A moment bootstrap for the Kondo lattice model on the square lattice at n = 1

Spin-½ electrons move on an infinite two-dimensional lattice. Each site i also has a localized spin ½, labelled i′. The bond vectors, in the lattice basis, are (1,0), (0,1). Each site has four bonds.

  H = −Σ_bonds t T_ij + Σ_sites J_K S_i·S_i′,

with T_ij = Σ_σ (c†_iσ c_jσ + h.c.), q_i = n_i − 1 and S_i the spin at i. Here t = 1 and J_K = 1. There is n = 1 electron per site, and e is the ground-state energy per site. Which families of operators raise the lower bound on e most?

Bounds on e are rounded outwards (lower ones down, upper ones up). Gaps and percentages come from the rounded bounds.

For any operators O_a, the matrix ⟨O_a† O_b⟩ is positive semidefinite. The expectation values (moments) of a ground state averaged over the symmetries of H, particle–hole included, obey this. So the least energy of all symmetric moments that do, and that have the given density, is a lower bound, which a sum of squares certifies. Sites are named by position, so 10 is the site at (1,0). The equation of motion
  [c↑(11), H] = −[c↑(01) + c↑(10) + c↑(12) + c↑(21)] + 0.5(S(11′)·σ c(11))↑
suggests which O to try, with σ the Pauli matrices.

Positive density matrices on single bonds, kept throughout, give e ≥ −4.0267. At that optimum the amplitudes g = ⟨c†_i↑ c_j↑⟩ around the unprimed orbital of a site have Σg² = 4 × 0.4962² ≈ 0.985, above Pauli's limit ⟨n↑⟩(1 − ⟨n↑⟩) = 0.500 × 0.500 ≈ 0.250. Operators are taken from windows: those of radius 0 to 2, counted in bonds, around the sites 00 01 10 hold 3, 10 and 21 sites. Taking as O every c_i and c†_i in the largest window gives −2.3365. That optimum has Σg² = 4 × 0.2134² ≈ 0.182. The orbital is empty, spin up, spin down or doubly occupied with probabilities 0.0656, 0.4344, 0.4344 and 0.0656, for which Cauchy–Schwarz allows 0.4344(√0.0656 + √0.0656)² ≈ 0.114, so no state has these moments. Adding b_iσ = (2n_i,−σ − 1)c_iσ and S_i′ c_i gives −1.8256. With windows of radius 0, 1 and 2 this bound is −2.8688, −1.8817 and −1.8256.

Upper bounds come from trial states. Uncorrelated sites, filled at random so as to minimize just the on-site terms, have energy −0.75. A Fermi sea among frozen local spins (hardly any net spin) gives e ≤ −1.6667. Separate strips holding 4/5 of the bonds, in matrix-product states of bond dimension 50, give e ≤ −1.5369. A gap is the distance from a lower bound to −1.6667, relative to the energy −0.75 + 1.6667 = 0.9167 gained over the uncorrelated sites.

Each round now tries every remaining family and keeps the best. One-site operators fill the window of radius 2, and the others that of radius 1, which has 12 bonds. Here a pair i, j is a bond; a triple i, j, k is any three connected sites; l is two bonds from i. Adjoints and all spin components are included, and an index may be primed. The 3-site ρ is the density matrix of the sites 00 01 10 and 00 01 02. A ground state also has ⟨[H, O]⟩ = 0, which is tried for number-conserving O of low degree whose equation needs no new moments. Trials above a size limit were skipped. Each entry is the rise of the rounded lower bound, in percent of the distance 0.1589 from −1.8256 to the upper bound, and 0 stands for anything under 0.05.
family | new moments at first | round 1 | round 2 | round 3
{n_i, n_i², S_i S_i′, S_i, c†_i c_j} | 197 | 0 | 0 | 0
{c_i c_i, c_i c_j} | 35 | 0 | 0 | 0
q_i c_j | 56 | 0 | 0.1 | 0.1
S_i c_j | 214 | 1.3 | kept | kept
c†_i c_j c_j | 56 | 0 | 0.1 | 0
{c†_i b_j, b†_i b_j} | 156 | 0 | 0 | 0
c†_i c_j c_k | 808 | 0 | 0.2 | not tried
q_i c_l | 101 | 0 | 0 | 0
S_i c_l | 420 | 0.9 | 3.9 | kept
3-site ρ | 774 | 0 | 1.0 | not tried
⟨[H, O]⟩ = 0 | 0 | no equations | 0 | 0.1
Once S_i c_j is in, the gain from S_i c_l grows from 0.9% to 3.9%. Once S_i c_j is in, the gain from 3-site ρ grows from 0% to 1.0%.

In the ladder each row adds to those above it. The last columns are some uncertified means at one optimum. Sums and limits use their unrounded values.
added | moments | largest matrix | seconds for this solve alone | lower bound | gap | S_i·S_i′ | T_ij | Σg² | its Cauchy–Schwarz limit
bonds only | 25 | 10 | <0.1 | −4.0267 | 257% | −0.057 | 1.985 | 0.985 | 0.250
c_i | 30 | 21 | <0.1 | −2.3365 | 73% | −0.629 | 0.854 | 0.182 | 0.114
{b_i, S_i′ c_i} | 66 | 63 | <0.1 | −1.8256 | 17% | −0.266 | 0.780 | 0.152 | 0.238
S_i c_j | 280 | 111 | 0.4 | −1.8236 | 17% | −0.257 | 0.783 | 0.153 | 0.240
S_i c_l | 889 | 179 | 4 | −1.8174 | 16% | −0.245 | 0.786 | 0.155 | 0.241
⟨[H, O]⟩ = 0 | 889 | 179 | 3 | −1.8172 | 16% | −0.247 | 0.785 | 0.154 | 0.241
A spin with four neighbours has Σ_j S_i·S_j ≥ −1.5. In the row 'bonds only', the unprimed orbital of a site holds a spin with probability 0.508, which allows −0.762, yet the sum is −1.491. The later rows respect this to 0.01 on that orbital.

From the bound −1.8172 after round 3, leaving out {b_i, S_i′ c_i} costs 0.3833; c_i costs 0.1821; S_i c_j costs 0.0069; S_i c_l costs 0.0064; ⟨[H, O]⟩ = 0 costs 0.0002.

The gap 0.1505 of the best bound splits among the terms of H by the difference of their uncertified means:
term | coefficient per site | mean in the bound | in the best trial state | part of the gap
S_i·S_i′ | 1 | −0.2471 | −0.0745 | 0.173
T_ij | −2 | 0.7850 | 0.7961 | −0.022

Result: −1.8172 ≤ e ≤ −1.6667, a gap of 16%.